A Delsarte–Yudin test of the axes through an eigenspace embedding of the block graph of a Steiner system S(2, 3, 37) as a ground state of 1/r⁴ on ℝP³⁵

N = 222 undirected axes in ℝ³⁶ act as classical particles. Two at an angle θ have the distance r = sin θ. The energy E sums 1/r⁴ over all 24531 pairs, and E₀ is its minimum. The candidate is the axes through the vertices of the block graph of a Steiner system S(2, 3, 37), which is distance-regular with intersection array {51, 30; 1, 9}, projected on the eigenspace 14 of its adjacency matrix and normalized.

Bounds are rounded outwards (lower ones down, upper ones up). Unlike other decimals, differences from a bound (also as percentages) use its printed value.

A vertex has 51, 170 others at graph distances 1, 2. The eigenvalue equation for the inner products t_i at distance i reads 51t₁ = 14, 1 + 20t₁ + 30t₂ = 14t₁, so they are 14/51, −3/34. Their squares sum to 37/6 over all vertices, which confirms the dimension 222/(37/6) = 36. For axes these inner products are squared.

With t = cos²θ, a pair has f(t) = 1/(1 − t)². The zonal polynomials of ℝP³⁵ are P₁ = (36t − 1)/35, P₂ = (1520t² − 228t + 3)/1295, P₃ = (4928t³ − 1680t² + 120t − 1)/3367, … Decimals are calculated from unrounded values, and then rounded.
t | partners n | f | P₁ | P₂ | P₃
9/1156 | 170 | 1.015755 | −208/10115 | 2973/2923235 | −4.9079×10⁻⁵
196/2601 | 51 | 1.169636 | 99/2023 | −0.0042856 | 0.00018163
So E/N = ½ Σ n f = 116.1649. The candidate's structure factors S_k = 1 + Σ n P_k are S₁ = 0, S₂ = 886150/928557, S₃ = 1.0009, so it's a 1-design. Any configuration's S_k are sums of squares, and for h = Σ c_k P_k,
2E/N = 222c₀ − h(1) + Σ n (f − h) + Σ_(k≥1) c_k S_k.
A bound needs h ≤ f and c₁, c₂, … ≥ 0.

Interpolating f at its own 9/1156, 9/1156, 196/2601, 196/2601 gives Newton coefficients 1.015755, 2.04745, 3.402373, 4.964542, and h = 1.063402 + 2.504659 P₁ + 3.956073 P₂ + 3.391967 P₃. It proves E₀/N ≥ 112.579, and misses the candidate by (c₂S₂ + c₃S₃)/2 ≈ 3.59.

With S₁ = 0 the 221 partners have the mean t = 31/1326, so Jensen's inequality suggests a tangent nearby. At t = 1/43, f = 1849/1764 and f′ = 79507/37044, so the tangent is h = 201541/190512 + (397535/190512) P₁. The slack f − h = (1849/37044)(t − 1/43)²(64 − 43t)/(1 − t)² is nonnegative on [0, 1). Hence E₀/N ≥ (222c₀ − h(1))/2 = (222 × 201541/190512 − 1849/588)/2, and
115.853 ≤ E₀/N ≤ 116.165.

These bounds differ by 0.312, which is 23% of the 1.36 saved over random positions. Of the slack, 21.1% comes from t = 9/1156 and 78.9% from t = 196/2601.